Ising model on the two-sublattice bcc lattice, with J₁, J₂, J₃ and J₃′

The infinite two-sublattice bcc lattice consists of the integer points (x, y, z) with all three coordinates even (type A) or all odd (type B), with metric R² = x² + y² + z². Each site has a spin σ = ±1, and H = Σ J σᵢσⱼ, counting each pair once, with couplings labelled by symmetry class.

class | R² | example | pairs per site
1 | 3 | (0,0,0) to (1,1,1), A–B | 4
2 | 4 | (0,0,0) to (2,0,0), A–A | 3/2
3 | 8 | (0,0,0) to (2,2,0), A–A | 3
3′ | 8 | (−1,−1,1) to (1,1,1), B–B | 3

Bound the ground-state energy per site, E₀, for (J₁, J₂, J₃, J₃′) = (10, −6, 2, 7), (−5, −2, 2, 3), (−6, 4, 3, −3) and (−2, 1, −1, 2).

With spatial averages C = ⟨σᵢσⱼ⟩, the energy per site is E = 4J₁C₁ + (3/2)J₂C₂ + 3J₃C₃ + 3J₃′C₃′. An inequality that holds in every state of a small cluster can be averaged over all the cluster's symmetry images. That makes it a linear constraint on these moments in any configuration, periodic or not. Below, a, b, c, … are the values on a cluster's sites, in order, and brackets give the classes of their pairs. Each step adds a constraint that the last optimum violates, and minimizes E again. The steps were picked from a wider search, with the final certificate known.

For (10, −6, 2, 7), E = 40C₁ − 9C₂ + 6C₃ + 21C₃′. Term by term, E ≥ −76 at the moments (C₁, C₂, C₃, C₃′) = (−1, 1, −1, −1).
On the triangle a (0,0,0), b (−1,−1,1), c (1,1,1) [ab, ac in class 1; bc in 3′], ⟨(a+b+c)²⟩ = 3 + 4C₁ + 2C₃′ ≥ 1, as the sum is odd, so L₁ = 1 + 2C₁ + C₃′ ≥ 0. It was −2 at the last optimum; now linear programming gives E ≥ −36 at (0, 1, −1, −1).
On the right triangle a (0,0,0), b (2,0,0), c (0,2,0) [ab, ac in 2; bc in 3], (b+c−a)² ≥ 1 gives L₂ = 1 − 2C₂ + C₃ ≥ 0. It was −2; now E ≥ −27 at (0, 0, −1, −1).
On (1,1,−1), (1,−1,1), (−1,1,1) [all pairs in class 3′], (a+b+c)² ≥ 1 gives L₃ = 1 + 3C₃′ ≥ 0. It was −2; now E ≥ −79/3 at (−1/3, 0, −1, −1/3).
On (0,0,0), (2,2,0), (1,1,1) [ac, bc in 1; ab in 3], (a+b+c)² ≥ 1 gives L₄ = 1 + 2C₁ + C₃ ≥ 0. It was −2/3; now E ≥ −76/3 at (−1/3, 1/3, −1/3, −1/3).
On the centred tetrahedron a (−1,−1,−1), b (1,1,−1), c (0,0,0), d (1,−1,1), e (−1,1,1) [ac, bc, cd, ce in 1; ab, ad, ae, bd, be, de in 3′], ⟨(a+b+c+d+e)²⟩ = 5 + 8C₁ + 12C₃′ ≥ 1, so L₅ = 1 + 2C₁ + 3C₃′ ≥ 0. It was −2/3; now E ≥ −49/2 at (−1/2, 1/2, 0, 0).
On a (0,0,0), b (2,0,0), c (0,2,0), d (1,1,1), e (0,0,2) [ad, bd, cd, de in 1; ab, ac, ae in 2; bc, be, ce in 3], ⟨(b+c+d+e−a)²⟩ = 5 + 4C₁ − 6C₂ + 6C₃ ≥ 1, so L₆ = 2 + 2C₁ − 3C₂ + 3C₃ ≥ 0. It was −1/2; now E ≥ −24 at (−1/2, 2/3, 1/3, 0).
The certificate is E + 24 = 18L₁ + 3L₂ + L₅ + L₆, in which no term is negative. From above, a search of periodic cells suggests σ = −1 only where 4y + z ≡ 0, 1, 2, 3, 8, 9, 10, 15 mod 16 (16-site cell). Per cell 48 of 64, 4 of 24, 16 of 48 and 24 of 48 pairs are antiparallel, which matches the optimum, so E₀ = −24.
Relative to the ordering energy (a uniformly random configuration’s energy minus this one’s), 24, the gap went 217%, 50%, 13%, 9.7%, 5.6%, 2.1%, 0, and dropping one constraint reopens it to 50% (L₁), 4.2% (L₂), 2.8% (L₅) or 2.1% (L₆). For general couplings the multipliers are (12J₁ − 3J₂ − 12J₃ − 6J₃′)/4 on L₁, (−3J₂ − 6J₃)/2 on L₂, (J₂ + 4J₃ + 6J₃′ − 4J₁)/4 on L₅ and (J₂ + 4J₃)/2 on L₆. Varying J₂ alone, the proof holds for −8 ≤ J₂ ≤ −4. Below −8 the structure is beaten by σ = −1 only at (1,1,1), (1,3,1), (1,1,3), with periods (2,2,2), (2,−2,2), (−2,2,2) (8-site cell), with moments (−1/2, 1, 1, 0). Above −4 it is beaten by σ = −1 only where 3y + z ≡ 0, 2 mod 8 (8-site cell), with moments (−1/2, 1/3, 0, 0).

For (−5, −2, 2, 3), E = −20C₁ − 3C₂ + 6C₃ + 9C₃′. With L₁ to L₆, E ≥ −29 at (1, 0, −1, −1/3).
On the sites of L₁, (b+c−a)² ≥ 1 gives L₇ = 1 − 2C₁ + C₃′ ≥ 0. It was −4/3; now E ≥ −17 at (1, 0, −1, 1).
On the sites of L₄, (a+b−c)² ≥ 1 gives L₈ = 1 − 2C₁ + C₃ ≥ 0. It was −2; now E ≥ −38/3 at (1/3, 1/3, −1/3, −1/3).
On the sites of L₅, ⟨(a+b−c+d+e)²⟩ = 5 − 8C₁ + 12C₃′ ≥ 1, so L₉ = 1 − 2C₁ + 3C₃′ ≥ 0. It was −2/3; now E ≥ −23/2 at (1/2, 1/2, 0, 0).
On the sites of L₆, ⟨(b+c+e−a−d)²⟩ = 5 − 4C₁ − 6C₂ + 6C₃ ≥ 1, so L₁₀ = 2 − 2C₁ − 3C₂ + 3C₃ ≥ 0. It was −1/2; now E ≥ −11 at (1/2, 1/3, 0, 0).
The certificate is E + 11 = (9/2)L₇ + 3L₈ + (3/2)L₉ + L₁₀. Take σ = −1 only where y − z ≡ 0, 2 mod 8 (8-site cell). Per cell 8 of 32, 4 of 12, 12 of 24 and 12 of 24 pairs are antiparallel, which matches the optimum, so E₀ = −11.
Relative to the ordering energy, 11, the gap went 164%, 55%, 15%, 4.5%, 0, and dropping one constraint reopens it to 27% (L₇), 27% (L₈), 9.1% (L₉) or 4.5% (L₁₀). The simpler choice of σ = +1 everywhere has moments (1, 1, 1, 1), so the certificate's nonzero term is L₉ = 2, and it lies (3/2)·2 = 3 above the lower bound.

For (−6, 4, 3, −3), E = −24C₁ + 6C₂ + 9C₃ − 9C₃′. With L₁ to L₁₀, E ≥ −30 at (1, −1, 1, 1).
On (0,0,0), (2,0,0), (1,1,1) [ac, bc in 1; ab in 2], (a+b−c)² ≥ 1 gives L₁₁ = 1 − 2C₁ + C₂ ≥ 0. It was −2; now E ≥ −24 at (0, −1, −1, 1).
On (2,0,0), (0,2,0), (0,0,2) [all pairs in class 3], (a+b+c)² ≥ 1 gives L₁₂ = 1 + 3C₃ ≥ 0. It was −2; now E ≥ −22 at (1/3, −1/3, −1/3, 1).
On a (0,0,0), b (2,0,0), c (0,2,0), d (2,2,0), e (1,1,1) [ae, be, ce, de in 1; ab, ac, bd, cd in 2; ad, bc in 3], ⟨(a+b+c+d−e)²⟩ = 5 − 8C₁ + 8C₂ + 4C₃ ≥ 1, so L₁₃ = 1 − 2C₁ + 2C₂ + C₃ ≥ 0. It was −2/3; now E ≥ −21 at (1/2, 0, 0, 1).
The certificate is E + 21 = (15/2)L₈ + 3L₁₁ + (3/2)L₁₃ + 9(1 − C₃′). Take σ = +1 only at (0,0,0), with periods (2,2,2), (2,−2,2), (−2,2,2) (8-site cell). Per cell 8 of 32, 6 of 12, 12 of 24 and 0 of 24 pairs are antiparallel, which matches the optimum, so E₀ = −21.
Relative to the ordering energy, 21, the gap went 43%, 14%, 4.8%, 0, and dropping one constraint reopens it to 10% (L₈), 14% (L₁₁) or 4.8% (L₁₃). As C₂ = −(1/2)L₈ + (1/2)L₁₃, any configuration within ε of E₀ has −(1/15)ε ≤ C₂ ≤ (1/3)ε.

For (−2, 1, −1, 2), E = −8C₁ + (3/2)C₂ − 3C₃ + 6C₃′. With L₁ to L₁₃, E ≥ −7 at (1/2, 0, 1, 0).
On a (1,1,−1), b (−2,0,0), c (0,0,0), d (0,2,0), e (1,−1,1), f (−1,1,1) [ac, ad, bf, ce, cf, df in 1; bc, cd in 2; bd in 3; ae, af, ef in 3′; ab, be, de in a further class 4, with R² = 11], ⟨(a+b−c−2d+e+f)²⟩ = 9 − 12C₁ + 2C₂ − 4C₃ + 6C₃′ ≥ 1, so L₁₄ = 4 − 6C₁ + C₂ − 2C₃ + 3C₃′ ≥ 0. It was −1; now E ≥ −13/2 at (0, −1, 1, −1/3).
The certificate is E + 13/2 = (3/2)L₉ + L₁₁ + (1/2)L₁₄ + 2(1 − C₃). Take σ = −1 only at (0,0,0), (1,1,1), (1,3,1), (0,2,2), with periods (2,0,2), (2,0,−2), (0,4,0) (8-site cell). Per cell 16 of 32, 12 of 12, 0 of 24 and 16 of 24 pairs are antiparallel, which matches the optimum, so E₀ = −13/2.
Relative to the ordering energy, 13/2, the gap went 7.7%, 0, and dropping one constraint reopens it to 7.7% (L₁₄). Dropping just L₉ or L₁₁ costs nothing. For general couplings the multipliers are (4J₁ + 3J₂ + 4J₃′)/2 on L₉, 2J₁ + 3J₂ + J₃′ on L₁₁, (−4J₁ − 3J₂ − 2J₃′)/2 on L₁₄ and 4J₁ + 3J₂ − 3J₃ + 2J₃′ on (1 − C₃). Varying J₂ alone, the proof holds for 2/3 ≤ J₂ ≤ 4/3.

The searches whose results were kept took 1 s.